Closed walks for free fermions on a graph of eleven sites and 13 bonds

Each site has one fermion mode, and the number of particles is free. Enclose the lowest eigenvalue E₀ of
  (a) H = (−2c₁†c₂ − c₁†c₃ − c₂†c₄ − c₃†c₅ − c₃†c₆ − c₃†c₇ − 2c₄†c₈ − c₄†c₉ − c₄†c₁₀ − c₄†c₁₁ − 2c₅†c₉ − 2c₆†c₁₀ − 2c₇†c₁₁ + h.c.) + c₁†c₁ + c₂†c₂ − c₃†c₃ − c₄†c₄ + c₅†c₅ + c₆†c₆ + c₇†c₇ + c₈†c₈ + c₉†c₉ + c₁₀†c₁₀ + c₁₁†c₁₁
  (b) H = (−c₁†c₂ − c₁†c₃ − c₂†c₄ − c₃†c₅ − c₃†c₆ − c₃†c₇ − c₄†c₈ − c₄†c₉ − c₄†c₁₀ − c₄†c₁₁ − c₅†c₉ − c₆†c₁₀ − c₇†c₁₁ + h.c.) + c₁†c₁ + c₅†c₅ + c₆†c₆ + c₇†c₇ + c₈†c₈

Bounds, including intermediate ones, are rounded outwards (lower ones down, upper ones up). Percentages come from the rounded numbers as printed.

(a) Let T be the one-particle matrix. Filling its negative levels gives E₀ = (tr T − S)/2, with S = tr |T|. S is bounded through the traces of powers of T, which are sums over closed walks. Here tr T = 7. Applied to each site's unit vector, T, T² and T³ give
  site 1 (and 5, 6, 7, in another order): (1, −2, −1, 0, 0, 0, 0, 0, 0, 0, 0), (6, −4, 0, 2, 1, 1, 1, 0, 0, 0, 0), (14, −18, −9, 2, 1, 1, 1, −4, −4, −4, −4)
  site 2 (and 9, 10, 11): (−2, 1, 0, −1, 0, 0, 0, 0, 0, 0, 0), (−4, 6, 2, 0, 0, 0, 0, 2, 1, 1, 1), (−18, 14, 2, −13, −4, −4, −4, 2, 1, 1, 1)
  site 3: (−1, 0, −1, 0, −1, −1, −1, 0, 0, 0, 0), (0, 2, 5, 0, 0, 0, 0, 0, 2, 2, 2), (−9, 2, −5, −8, −9, −9, −9, 0, 2, 2, 2)
  site 4: (0, −1, 0, −1, 0, 0, 0, −2, −1, −1, −1), (2, 0, 0, 9, 2, 2, 2, 0, 0, 0, 0), (2, −13, −8, −9, 2, 2, 2, −18, −13, −13, −13)
  site 8: (0, 0, 0, −2, 0, 0, 0, 1, 0, 0, 0), (0, 2, 0, 0, 0, 0, 0, 5, 2, 2, 2), (−4, 2, 0, −18, −4, −4, −4, 5, 2, 2, 2)
Their squared norms add up to tr T² = 4·6 + 4·6 + 5 + 9 + 5 = 67, tr T⁴ = 4·59 + 4·63 + 41 + 97 + 41 = 667 and tr T⁶ = 4·672 + 4·748 + 429 + 1161 + 429 = 7699. By Hölder's inequality, √((tr T²)³/tr T⁴) ≤ S ≤ √(n tr T²) for n sites. That is √(67³/667) ≤ S ≤ √(11·67), or 21.2348 ≤ S ≤ 27.1478.

By the rows' sums of absolute values, every level has a size x between 0 and 7. Sum over the levels a polynomial that is nonnegative there, and whose only odd power is x:
  (2x − 5)²(7 − x)(x + 12) = −4x⁴ + 411x² − 1805x + 2100, so S ≤ (−4·667 + 411·67 + 2100·11)/1805 ≤ 26.5757
  (x² − 5x + 5)²(x² + 10x + 30) = x⁶ − 35x⁴ + 575x² − 1250x + 750, so S ≤ (7699 − 35·667 + 575·67 + 750·11)/1250 = 24.9032
  x(x − 3)²(7 − x)(13x² + 169x + 600) = −13x⁶ + 934x⁴ − 19953x² + 37800x, so S ≥ (13·7699 − 934·667 + 19953·67)/37800 = 323/15 ≥ 21.5333
Finally, E₀ = (7 − S)/2.

Hence −8.9516 ≤ E₀ ≤ −7.2666, a gap of 16% of the upper bound's depth below the spectrum's mean (at 7/2). Numerically (uncertified) E₀ ≈ −8.5762, so the upper bound has 78% of the slack.

(b) Here tr T = 5. Applied to each site's unit vector, T, T² and T³ give
  site 1 (and 5, 6, 7): (1, −1, −1, 0, 0, 0, 0, 0, 0, 0, 0), (3, −1, −1, 1, 1, 1, 1, 0, 0, 0, 0), (5, −4, −6, 1, 2, 2, 2, −1, −2, −2, −2)
  site 2 (and 9, 10, 11): (−1, 0, 0, −1, 0, 0, 0, 0, 0, 0, 0), (−1, 2, 1, 0, 0, 0, 0, 1, 1, 1, 1), (−4, 1, 1, −6, −2, −2, −2, 1, 0, 0, 0)
  site 3: (−1, 0, 0, 0, −1, −1, −1, 0, 0, 0, 0), (−1, 1, 4, 0, −1, −1, −1, 0, 1, 1, 1), (−6, 1, 4, −4, −6, −6, −6, 0, 1, 1, 1)
  site 4: (0, −1, 0, 0, 0, 0, 0, −1, −1, −1, −1), (1, 0, 0, 5, 1, 1, 1, −1, 0, 0, 0), (1, −6, −4, 1, 1, 1, 1, −6, −6, −6, −6)
  site 8: (0, 0, 0, −1, 0, 0, 0, 1, 0, 0, 0), (0, 1, 0, −1, 0, 0, 0, 2, 1, 1, 1), (−1, 1, 0, −6, −1, −1, −1, 3, 1, 1, 1)
So tr T² = 4·3 + 4·2 + 4 + 5 + 2 = 31, tr T⁴ = 4·15 + 4·10 + 24 + 30 + 9 = 163 and tr T⁶ = 4·103 + 4·67 + 180 + 201 + 53 = 1114. By Hölder's inequality, √(31³/163) ≤ S ≤ √(11·31), or 13.5191 ≤ S ≤ 18.4662.

Now x ≤ 5:
  (2x − 3)²(5 − x)(x + 8) = −4x⁴ + 187x² − 507x + 360, so S ≤ (−4·163 + 187·31 + 360·11)/507 = 3035/169 ≤ 17.9586
  (x² − 4x + 3)²(x² + 8x + 19) = x⁶ − 23x⁴ + 235x² − 384x + 171, so S ≤ (1114 − 23·163 + 235·31 + 171·11)/384 = 2177/128 ≤ 17.0079
  x(x − 2)²(5 − x)(9x² + 81x + 196) = −9x⁶ + 317x⁴ − 3084x² + 3920x, so S ≥ (9·1114 − 317·163 + 3084·31)/3920 ≥ 13.7650
Finally, E₀ = (5 − S)/2.

Hence −6.0040 ≤ E₀ ≤ −4.3825, a gap of 24% of the upper bound's depth below the spectrum's mean (at 5/2). Numerically E₀ ≈ −5.7059, so the upper bound has 82% of the slack.